Ground-state bootstrap of a loop of three Josephson junctions

Superconducting islands 1 and 2 and the ground, 0, are joined by the junctions 1–0 (area 0.5), 1–2 (two pairs at a time, flux phase π/2) and 2–0. A junction of the default area, 1, has capacitance C and Josephson energy 1, in units of e²/2C. A further capacitance C joins 1–2. H = 4nᵀc⁻¹n + V, where c is the capacitance matrix in units of C, nⱼ = −i ∂/∂φⱼ counts Cooper pairs, with no cut-off, and
  V = −0.5 cos φ₁ − cos φ₂ + sin(2φ₁ − 2φ₂).
Bound the ground energy E₀ on both sides.

Bounds are rounded outwards (lower ones down, upper ones up). Gaps and growth factors come from the printed numbers, and keep two significant digits.

Here c = [2.5, −2; −2, 3], so the charging energy is (24n₁² + 32n₁n₂ + 20n₂²)/7. For an angle θ, write i[H, θ] = 2κm with [θ, m] = i, and V′ = i[m, V]. The stationarity of m sin tθ is the recursion 2κt⟨m cos tθ m⟩ = ⟨V′ sin tθ⟩ − ½κt³⟨cos tθ⟩. For instance, at t = 1:
  θ = 2φ₁ − 2φ₂: κ = 48/7, m = (2n₁ − n₂)/6, V′ = (sin φ₁ − sin φ₂ + 6 cos(2φ₁ − 2φ₂))/6
    ⟨m cos θ m⟩ = (7⟨cos(2φ₁ − φ₂)⟩ + 7⟨cos(φ₁ − 2φ₂)⟩ − 288⟨cos(2φ₁ − 2φ₂)⟩ − 7⟨cos(3φ₁ − 2φ₂)⟩ − 7⟨cos(2φ₁ − 3φ₂)⟩ + 42⟨sin(4φ₁ − 4φ₂)⟩)/1152
  θ = φ₁: κ = 24/7, m = (3n₁ + 2n₂)/3, V′ = (3 sin φ₁ + 4 sin φ₂ + 4 cos(2φ₁ − 2φ₂))/6
    ⟨m cos θ m⟩ = (21 − 144⟨cos φ₁⟩ − 21⟨cos 2φ₁⟩ − 28⟨cos(φ₁ + φ₂)⟩ + 28⟨cos(φ₁ − φ₂)⟩ − 28⟨sin(φ₁ − 2φ₂)⟩ + 28⟨sin(3φ₁ − 2φ₂)⟩)/576
  θ = φ₂: κ = 20/7, m = 0.8n₁ + n₂, V′ = 0.4 sin φ₁ + sin φ₂ − 0.4 cos(2φ₁ − 2φ₂)
    ⟨m cos θ m⟩ = (35 − 100⟨cos φ₂⟩ − 14⟨cos(φ₁ + φ₂)⟩ + 14⟨cos(φ₁ − φ₂)⟩ − 35⟨cos 2φ₂⟩ − 14⟨sin(2φ₁ − φ₂)⟩ + 14⟨sin(2φ₁ − 3φ₂)⟩)/400

For a real periodic F, H is the local energy ε = (H exp F)/exp F plus a positive form in the operators ∂ⱼ − ∂ⱼF. Take
  F = 0.13 cos φ₁ + 0.24 cos φ₂ − 0.14 sin(2φ₁ − 2φ₂)
  ∂₁F = −0.13 sin φ₁ − 0.28 cos(2φ₁ − 2φ₂)
  ∂₂F = −0.24 sin φ₂ + 0.28 cos(2φ₁ − 2φ₂)
  ε = (−3123 − 950 cos φ₁ − 5500 cos φ₂ + 507 cos 2φ₁ + 1248 cos(φ₁ + φ₂) − 1248 cos(φ₁ − φ₂) + 1440 cos 2φ₂ + 672 sin(2φ₁ − φ₂) + 728 sin(φ₁ − 2φ₂) + 700 sin(2φ₁ − 2φ₂) − 728 sin(3φ₁ − 2φ₂) − 672 sin(2φ₁ − 3φ₂) − 1176 cos(4φ₁ − 4φ₂))/17500
A sum of squares proves ε ≥ −0.6, so E₀ ≥ −0.6.

At level L, an operator O combines products of up to L of V's exponentials, and of up to L − 1 with one nⱼ. Every state has ⟨O†O⟩ ≥ 0, and the ground state is stationary and has ⟨O†[H, O]⟩ ≥ 0 too. The least and greatest ⟨H⟩ that they allow bound E₀, by exactly checked semidefinite duals. The gap is from the lower bound to the best trial energy, relative to the energy gained from V, −E₀ ≈ 0.280.

L | operators | lower, from ⟨O†O⟩ alone | lower | upper | gap | seconds
1 | 9 | −0.614 | −0.392 | none | 0.40 | 0.08
2 | 39 | −0.2867 | −0.28017 | 1.439 | 8.2×10⁻⁴ | 3

Trial states give E₀ ≤ −0.202 (a product state) and E₀ ≤ −0.27994 (all |nⱼ| ≤ 15). The bootstrap's upper bound can't pass about 0.21, the ground energy with n shifted by (0.5, 0), whose commutators are the same. With constraints left out at level 2:

restriction | lower | distance from the best trial energy grows by
no exponential multiplies an nⱼ | −0.2868 | ×30
⟨O†[H, O]⟩ ≥ 0 only at level 1, stationarity kept | −0.2846 | ×20
no product of two exponentials | −0.304 | ×100
no new operator uses 2φ₁ − 2φ₂ | −0.2879 | ×35
no new operator uses φ₂ | −0.301 | ×92

The constraints bound other means too. The last two columns are uncertified.

mean of | certified at level 2, with ⟨H⟩ ≤ the trial energy | an optimum of ⟨O†O⟩ ≥ 0 at level 1 | product state
cos φ₁ | [0.157, 0.171] | 0.45 | 0.14
sin(2φ₁ − 2φ₂) | [−0.1487, −0.1437] | −0.31 | −0.00013
cos φ₂ | [0.3232, 0.3328] | 0.50 | 0.32
n₁² | [0.0562, 0.0614] | 0.11 | 0.010
n₁n₂ | [−0.0492, −0.0448] | −0.086 | 0 within 10⁻⁴
cos(2φ₁ − 2φ₂) | [0.0023, 0.0051] | 0 within 10⁻⁴ | 0.00031
n₂² | [0.0985, 0.1042] | 0.15 | 0.053

Second-order perturbation theory gives −0.28438, which is provably too low.